A donor in a flat parabolic wire

The confinement has ω_x = 0.5. In effective atomic units and without spin, H = ½p² + 0.125x² − 1/r. Enclose E, the second level with odd parity under x → −x and even parity under y → −y, in the 2D continuum.

Bounds, including intermediate ones, are rounded outwards (lower ones down, upper ones up), and each ε up to which W ≥ 0 is proved is rounded down. Gaps and percentages come from the printed numbers.

Expanded, H = H₀ − 1/r with H₀ = ½p² + 0.125x². Its normal modes have Ω = 0.5 along x, with one quantum of 0.5 for the odd parity, and motion along y is free. So its spectrum in the sector starts at E₀ = 0.75.

Dropping the harmonic terms leaves the Coulomb level n = 5/2, so E ≥ −2/25. Giving 0.2p² to the attraction puts its level n = 5/2 at −0.08/0.4. Then H₀ − 0.2p² starts at 0.75·√0.6 ≥ 0.5809. Together, E ≥ 0.3809.

To prove E ≥ ε, show that H − ε has at most one negative eigenvalue. For a share t of the kinetic energy, write H − ε = [t(p² + λ²)/2 − 1/r] + W. The bracket is diagonal in the Sturmians, which are Coulomb functions with the common exponent λ and ⟨1/r⟩ = 1. Its entries are tλn − 1, with n = radial nodes + |m| + ½, so only the first few are negative. If W ≥ 0, then W ≥ WP(PWP)⁻¹PW for any projector P (Aronszajn), and with P on a few Sturmians that leaves a finite matrix. For one function φ, with w = ⟨s, Wφ⟩ on each Sturmian s, the determinant changes sign, so that one negative eigenvalue is lifted, if ⟨φ, Wφ⟩ + Σw²/(tλn − 1) < 0. Sturmians left out of a table have w = 0.

Take t = 0.2, λ = 1.5 and ε = 0.44. Then H₀ − 0.1p² starts at 0.75·√0.8 ≥ 0.67082. That is at least ε + tλ²/2 = 0.665, so W ≥ 0. For the single Sturmian φ with n, abs(m) = 5/2, 1,
  Wφ = [3/r − 1.565 + 0.125x²]φ.
The table has each operator's element between s and φ at λ = 1. By scaling, w is their sum with the weights −1.565/1.5 ≈ −1.0433 and 0.125/1.5³ ≈ 0.037037, plus 3 for s = φ.
s (n, abs(m)) | overlap | x² | w | tλn − 1 | w²/(tλn − 1)
3/2, 1 | −√3/2 | −45√3/8 | 0.5427 | −0.55 | −0.5355
5/2, 1 | 5/2 | 225/8 | 1.433 | −0.25 | −8.214
7/2, 1 | −√2 | −405√2/16 | 0.1496 | 0.05 | 0.4476
7/2, 3 | 0 | −35√30/16 | −0.4438 | 0.05 | 3.939
9/2, 1 | 0 | 63√30/16 | 0.7988 | 0.35 | 1.823
9/2, 3 | 0 | 13√210/16 | 0.4361 | 0.35 | 0.5434
11/2, 1 | 0 | −9√5/4 | −0.1863 | 0.65 | 0.05340
11/2, 3 | 0 | −√210/4 | −0.1342 | 0.65 | 0.02771
The last column and ⟨φ, Wφ⟩ = 1.433 add up to −0.48 < 0. That lifts one of the two negative eigenvalues, so E ≥ 0.44.

Now P takes all Sturmians with n ≤ N. The upper bound is Rayleigh–Ritz's in the same shells, with its own λ, and both are checked in interval arithmetic.
N | functions | λ | t | lower | upper | gap/binding | seconds, given λ
5/2 | 2 | 1.1 | 0.27 | 0.47 | 1.46 | 7.2 | 0.009
7/2 | 4 | 1.5 | 0.152 | 0.519 | 0.92 | 2.9 | 0.01
11/2 | 9 | 1.5 | 0.12 | 0.568 | 0.73 | 1.2 | 0.01
15/2 | 16 | 1.5 | 0.105 | 0.591 | 0.656 | 0.47 | 0.02
21/2 | 30 | 1.5 | 0.098 | 0.602 | 0.632 | 0.22 | 0.01
29/2 | 56 | 1.5 | 0.094 | 0.6081 | 0.6168 | 0.063 | 0.02
41/2 | 110 | 2 | 0.058 | 0.61147 | 0.61293 | 0.011 | 0.02
57/2 | 210 | 2 | 0.0578 | 0.612372 | 0.612476 | 7.6e-4 | 0.1
81/2 | 420 | 2.5 | 0.039 | 0.6124501 | 0.61245269 | 1.9e-5 | 0.2
103/2 | 676 | 2.5 | 0.039 | 0.612452370 | 0.612452425 | 4.0e-7 | 0.7
The binding energy obeys 0.137547575 ≤ E₀ − E ≤ 0.137547630, and relative gaps use its lower end. The earlier lower bounds fall short of the best upper one by 503% (free atom), 168% (shared kinetic energy) and 125% (one-function projection).

Keeping only the lowest angular momenta, at N = 57/2 and the same λ, with t searched afresh:
max abs(m) | its weight in ψ at N = 103/2 (uncertified) | lower | upper
1 | 0.1348 | 0.43 | 1.19
3 | 0.4158 | 0.547 | 0.83
5 | 0.2579 | 0.592 | 0.700
7 | 0.1151 | 0.597 | 0.652
9 | 0.0466 | 0.602 | 0.631

At N = 57/2 and λ = 2, a small t leaves more Sturmians with tλn < 1, and a large t makes W ≥ 0 fail sooner:
t | 1/(tλ) | W ≥ 0 is proved up to ε = | lower
0.006 | 83.3 | 0.7357 | none found
0.01 | 50.0 | 0.7262 | none found
0.03 | 16.7 | 0.6786 | 0.61153
0.0578 | 8.65 | 0.6124 | 0.612372
0.11 | 4.55 | 0.4875 | 0.487

The best Ritz function's moments (uncertified) are ⟨1/r⟩ ≈ 0.229, ⟨x²⟩ ≈ 2.91 and ⟨y²⟩ ≈ 32.3.

Other levels, bounded the same way:
sector | level | lower | upper | level − E ≥ | ≤
even in x, even in y | 1 | −1.97737 | −1.97736 | −2.58983 | −2.58981
even in x, odd in y | 1 | −0.07160 | −0.07159 | −0.68406 | −0.68404
odd in x, odd in y | 1 | 0.52249 | 0.52250 | −0.08997 | −0.08995
odd in x, even in y | 1 | 0.18372 | 0.18374 | −0.42874 | −0.42871

Varying a factor on the confining frequencies:
factor | E₀ | binding at least | at most
0.3 | 0.225 | 0.11330 | 0.11331
0.7 | 0.525 | 0.12958 | 0.12959
1 | 0.75 | 0.13754 | 0.13755
1.4 | 1.05 | 0.14536 | 0.14539